Binary alloy on the three-layer fcc(100) film, with V₁, V₁′, V₁″, W, ε_A and ε_B

The infinite three-layer fcc(100) film consists of the integer points (x, y, z) with x + y + z even and z = 0, 2 (type A) or 1 (type B), with metric R² = x² + y² + z². Each site has an occupation n = 0 or 1, and H = Σ V nᵢnⱼ + Σ W nᵢnⱼnₖ, counting each pair once, with couplings labelled by symmetry class. A solute atom also costs ε_A on type A and ε_B on type B. A solute atom has n = 1, and a host atom n = 0. W acts on every image of the equilateral triangle (0,0,0), (1,0,1), (0,1,1) (8/3 per site).

class | R² | example | pairs per site
1 | 2 | (0,0,0) to (1,0,1), A–B | 8/3
1′ | 2 | (0,0,0) to (1,1,0), A–A | 4/3
1″ | 2 | (1,0,1) to (0,1,1), B–B | 2/3

Bound the least energy per site E₀ at each concentration θ from 0 to 1, for (V₁, V₁′, V₁″, W, ε_A, ε_B) = (12, 12, 6, 5, 0, 10), (5, 4, 4, 3, 2, 0) and (5, 2, 2, −2, 1, 0).

With spatial averages θ = ⟨n⟩, P = ⟨nᵢnⱼ⟩ and T = ⟨nᵢnⱼnₖ⟩, the energy per site is E = (8/3)V₁P₁ + (4/3)V₁′P₁′ + (2/3)V₁″P₁″ + (8/3)WT + (2/3)ε_A θ_A + (1/3)ε_B θ_B. An inequality that holds in every state of a small cluster can be averaged over all the cluster's symmetry images. That makes it a linear constraint on these moments in any configuration, periodic or not. Below, a, b, c, … are the values on a cluster's sites, in order, and brackets give the classes of their pairs. Coexisting domains of two structures attain the chord between their points (θ, E). Kanamori's method proves a chord to be E₀ by writing E minus the chord as a sum of nonnegative terms. Overall θ = (2θ_A + θ_B)/3.

For (12, 12, 6, 5, 0, 10), E = (10/3)θ_B + 32P₁ + 16P₁′ + 4P₁″ + (40/3)T. A search of periodic cells suggests these structures, with moments (θ_A, θ_B, P₁, P₁′, P₁″, T):
I: the pure host; (0, 0, 0, 0, 0, 0); θ = 0, E = 0
II: solute atoms only where 2x + z ≡ 0 mod 4 (6-site cell); (1/2, 0, 0, 0, 0, 0); θ = 1/3, E = 0
III: solute atoms on type A and host atoms on type B; (1, 0, 0, 1, 0, 0); θ = 2/3, E = 16
IV: host atoms only where 2x + z ≡ 1 mod 4 (6-site cell); (1, 1/2, 1/2, 1, 0, 0); θ = 5/6, E = 101/3
V: the pure solute; (1, 1, 1, 1, 1, 1); θ = 1, E = 206/3

Chord I–II is exact, as E = (10/3)θ_B + 32P₁ + 16P₁′ + 4P₁″ + (40/3)T ≥ 0.
On the equilateral triangle a (0,0,0), b (1,1,0), c (1,0,1) [types AAB; ac, bc in class 1; ab in 1′], the integer N = a+b+c has ⟨N⟩ = 2θ_A + θ_B and ⟨N²⟩ = 2θ_A + θ_B + 4P₁ + 2P₁′, so (N−1)(N−2) ≥ 0 gives L₁ = 1 − 2θ_A − θ_B + 2P₁ + P₁′ ≥ 0.
Chord II–III is exact, as E − (48θ − 16) = 16L₁ + (10/3)θ_B + 4P₁″ + (40/3)T ≥ 0.
On (0,0,0), (1,1,0) [types AA; in class 1′], L₂ = ⟨(1−a)(1−b)⟩ = 1 − 2θ_A + P₁′ ≥ 0.
On (0,0,0), (1,0,1) [types AB; in class 1], L₃ = ⟨(1−a)(1−b)⟩ = 1 − θ_A − θ_B + P₁ ≥ 0.
Chord III–IV is exact, as E − (106θ − 164/3) = 16L₂ + 32L₃ + (20/3)(1 − θ_A) + 4P₁″ + (40/3)T ≥ 0.
On (1,0,1), (0,1,1) [types BB; in class 1″], L₄ = ⟨(1−a)(1−b)⟩ = 1 − 2θ_B + P₁″ ≥ 0.
On the equilateral triangle a (0,0,0), b (1,0,1), c (0,1,1) [types ABB; ab, ac in class 1; abc in T], L₅ = ⟨a(1−b)(1−c)⟩ = θ_A − 2P₁ + T ≥ 0.
Chord IV–V is exact, as E − (210θ − 424/3) = 16L₂ + (176/3)L₃ + 4L₄ + (40/3)L₅ + (188/3)(1 − θ_A) ≥ 0.

The formation energies E − (206/3)θ are −206/9 (II), −268/9 (III) and −212/9 (IV). A linear program at fixed θ also bounds E₀, starting from the range that the one-site moments leave each term alone (Fréchet's inequalities). At the θ of II, III and IV these already give E₀ ≥ 0, 16 and 101/3, which they attain. The L add nothing there.

For (5, 4, 4, 3, 2, 0), E = (4/3)θ_A + (40/3)P₁ + (16/3)P₁′ + (8/3)P₁″ + 8T. The candidates are:
I: θ = 0, E = 0
VI: solute atoms only where 2x + z ≡ 1 mod 4 (6-site cell); (0, 1/2, 0, 0, 0, 0); θ = 1/6, E = 0
II: θ = 1/3, E = 2/3
III: θ = 2/3, E = 20/3
IV: θ = 5/6, E = 40/3
V: θ = 1, E = 92/3

Chord I–VI is exact, as E = (4/3)θ_A + (40/3)P₁ + (16/3)P₁′ + (8/3)P₁″ + 8T ≥ 0.
On the regular tetrahedron a (0,0,0), b (1,1,0), c (1,0,1), d (0,1,1) [types AABB; ac, ad, bc, bd in 1; ab in 1′; cd in 1″], N = a+b+c+d has ⟨N⟩ = 2θ_A + 2θ_B and ⟨N²⟩ = 2θ_A + 2θ_B + 8P₁ + 2P₁′ + 2P₁″, so (N−1)(N−2) ≥ 0 gives L₆ = 1 − 2θ_A − 2θ_B + 4P₁ + P₁′ + P₁″ ≥ 0.
Chord VI–II is exact, as E − (4θ − 2/3) = (2/3)L₆ + (32/3)P₁ + (14/3)P₁′ + 2P₁″ + 8T ≥ 0.
Chord II–III is exact, as E − (18θ − 16/3) = (14/3)L₁ + (2/3)L₆ + (4/3)P₁ + 2P₁″ + 8T ≥ 0.
Chord III–IV is exact, as E − (40θ − 20) = (16/3)L₂ + (40/3)L₃ + (4/3)(1 − θ_A) + (8/3)P₁″ + 8T ≥ 0.
Chord IV–V is exact, as E − (104θ − 220/3) = (16/3)L₂ + (88/3)L₃ + (8/3)L₄ + 8L₅ + 36(1 − θ_A) ≥ 0.
The formation energies E − (92/3)θ are −46/9 (VI), −86/9 (II), −124/9 (III) and −110/9 (IV).

For (5, 2, 2, −2, 1, 0), E = (2/3)θ_A + (40/3)P₁ + (8/3)P₁′ + (4/3)P₁″ − (16/3)T. The candidates are:
I: θ = 0, E = 0
VI: θ = 1/6, E = 0
II: θ = 1/3, E = 1/3
III: θ = 2/3, E = 10/3
V: θ = 1, E = 38/3

On the sites of L₅, ⟨ab(1−c) + ac(1−b)⟩ = 2P₁ − 2T, so L₇ = P₁ − T ≥ 0.
Chord I–VI is exact, as E = (16/3)L₇ + (2/3)θ_A + 8P₁ + (8/3)P₁′ + (4/3)P₁″ ≥ 0.
Chord VI–II is exact, as E − (2θ − 1/3) = (1/3)L₆ + (16/3)L₇ + (20/3)P₁ + (7/3)P₁′ + P₁″ ≥ 0.
Chord II–III is exact, as E − (9θ − 8/3) = (7/3)L₁ + (1/3)L₆ + (16/3)L₇ + 2P₁ + P₁″ ≥ 0.
On (0,0,0), (1,0,1), (0,1,1) [types ABB; bc in class 1″; abc in T], L₈ = ⟨bc(1−a)⟩ = P₁″ − T ≥ 0.
Chord III–V is exact, as E − (28θ − 46/3) = (8/3)L₂ + (28/3)L₃ + 4L₇ + (4/3)L₈ + (10/3)(1 − θ_A) ≥ 0.
The formation energies E − (38/3)θ are −19/9 (VI), −35/9 (II) and −46/9 (III). At θ = 2/3 the linear program's bound, with Fréchet's inequalities always kept, drops from 10/3 to 28/9 without L₇. No other single L matters there.

The searches whose results were kept took 0.6 s.